Certified bond orders and spin correlations of a C₁₂H₁₂ hydrocarbon with one pentagon in the Hubbard model

The molecule is C₁₂H₁₂, with the SMILES C=CC=C1C(=C)C(=C)C(=C)C1=C. Its 12 carbons, numbered in that order, have one π orbital each, and the 12 bonds are 1–2–3–4–5–6, 7–8, 9–10, 11–12, 4–11, 5–7, 7–9 and 9–11. The Hamiltonian is H = −t Σ hᵢⱼ + U Σ nᵢ↑nᵢ↓, where hᵢⱼ = Σσ (c†ᵢσ cⱼσ + h.c.) hops along a bond. Here t = 1 and U = 3, so energies are in units of t.

Consider the lowest state of this finite lattice model with 12 π electrons and total spin S = Sᶻ = 0, or the equal mixture if there are several. We bound its expectation values of 12 local operators X, such as h₁₂, n₁↑n₁↓ and S₁·S₂. A bond's order is ⟨hᵢⱼ⟩/2.

Bounds are rounded outwards (lower ones down, upper ones up, after a tiny safety margin that can shift even round values). Ratios and percentages come from the printed numbers.

The Hückel levels are −2.433, −1.618, −1.356, −1.107, −0.477, −0.359, 0.342, 0.618, 0.738, 1.402, 2.095 and 2.155, so 12 free electrons close a shell below a gap of 0.701. Atom by atom, the frontier orbitals are (0.49, 0.17, −0.42, −0.33, 0.15, 0.43, −0.04, −0.12, −0.04, −0.12, 0.15, 0.43) at −0.359 and (0.44, −0.15, −0.39, 0.28, 0.14, −0.42, 0.09, −0.27, 0.09, −0.27, 0.14, −0.42) at 0.342. A Lanczos vector of spin 0 over 853,776 determinants shows that the lowest singlet has ⟨H⟩ ≤ −8.0548, against −6.6406 for the best determinant found, a correlation energy of 1.4142. So that singlet's ⟨X⟩ lies between the least and greatest values over all moments that obey its ceiling on ⟨H⟩, make ⟨A†B⟩ a positive semidefinite matrix, and have ⟨A†Z⟩ = 0 for Z = Σnᵢ − 12 and the total Sᶻ and S⁺. They are also invariant under spin rotations and the symmetry (5↔11, 6↔12, 7↔9, 8↔10). A and B run over 1, cᵢσ, nᵢ, nᵢ↑nᵢ↓, cᵢ↑cᵢ↓ and the spins Sᵢ and the families below, together with adjoints, spin-rotated images and i ↔ j.

level | added | moments | ⟨H⟩ ≥ | room under the ceiling | room/correlation energy | seconds for all X
1 | nᵢ↓cᵢ↑ on the 12 atoms | 388 | −8.8807 | 0.8259 | 58% | 2.4
2 | Sᶻᵢcⱼ↑ + S⁻ᵢcⱼ↓ on the 12 bonds | 773 | −8.3779 | 0.3231 | 23% | 10
3 | Sᶻᵢcₖ↑ + S⁻ᵢcₖ↓ on the 17 pairs i, k two bonds apart | 1673 | −8.2247 | 0.1699 | 12% | 74
4 | stationarity conditions, ⟨[H, A†B]⟩ = 0, true of any eigenstate, for A and B of the form cᵢ↑ or nᵢ↓cᵢ↑ | 1774 | −8.2237 | 0.1689 | 12% | 86

Each end of each interval on ⟨X⟩ has its own verified certificate.

X | free electrons | level 1 | level 2 | level 3 | level 4 | symmetry-averaged trial state
h₁₂ | 1.716 | [−0.06, 1.99] | [0.51, 1.89] | [0.760, 1.800] | [0.876, 1.760] | 1.433
h₂₃ | 1.006 | [−0.24, 1.89] | [0.17, 1.64] | [0.337, 1.456] | [0.464, 1.347] | 0.846
h₃₄ | 1.450 | [−0.23, 1.88] | [0.37, 1.73] | [0.673, 1.636] | [0.748, 1.557] | 1.263
h₄₅ | 0.814 | [0.05, 1.34] | [0.30, 1.20] | [0.428, 1.089] | [0.515, 1.017] | 0.723
h₅₆ | 1.640 | [0.33, 1.84] | [0.74, 1.71] | [0.923, 1.624] | [1.005, 1.587] | 1.374
h₅₇ | 0.757 | [0.00, 1.48] | [0.24, 1.23] | [0.373, 1.092] | [0.467, 0.988] | 0.683
h₁₂ − h₅₇ | 0.959 | [−1.01, 1.68] | [−0.35, 1.38] | [−0.062, 1.218] | [0.104, 1.128] | 0.750
n₁↑n₁↓ | 0.249 | [−0.01, 0.55] | [0.00, 0.35] | [0.008, 0.265] | [0.046, 0.216] | 0.100
n₄↑n₄↓ | 0.255 | [−0.01, 0.56] | [0.01, 0.39] | [0.040, 0.311] | [0.074, 0.254] | 0.151
S₁·S₂ | −0.276 | [−0.74, 0.74] | [−0.67, −0.06] | [−0.625, −0.186] | [−0.562, −0.196] | −0.479
S₁·S₃ | −0.000003 | [−0.73, 0.73] | [−0.50, 0.69] | [−0.181, 0.186] | [−0.180, 0.180] | 0.094
S₅·S₇ | −0.054 | [−0.67, 0.67] | [−0.39, 0.10] | [−0.266, 0.030] | [−0.258, 0.028] | −0.099

Level 4 proves that bond 1–2 has a higher order than 5–7, that the interaction lowers ⟨n₁↑n₁↓⟩ and that the interaction lowers ⟨n₄↑n₄↓⟩. No level proves that the interaction lowers ⟨S₁·S₂⟩ or that the spins on atoms 1 and 3 are ferromagnetically correlated, as in the trial state. Subtracting level 4's intervals of h₁₂ and h₅₇ would give [−0.112, 1.293], 1.37 times as wide as bounding the difference itself. Stationarity narrows the intervals by 2% for S₁·S₃ up to 34% for n₁↑n₁↓.

A worse trial state raises the ceiling. At level 3 the interval for h₅₇ then grows like this:

ceiling raised by | room | interval | width/√room
0 | 0.1699 | [0.373, 1.092] | 1.7
0.2 | 0.3699 | [0.204, 1.254] | 1.7
0.5 | 0.6699 | [0.025, 1.419] | 1.7
3 | 3.1699 | [−0.792, 1.942] | 1.5

From the first row to the third, the width goes as the room to the power 0.48, near the ½ expected if the least energy at fixed ⟨X⟩ is quadratic in ⟨X⟩.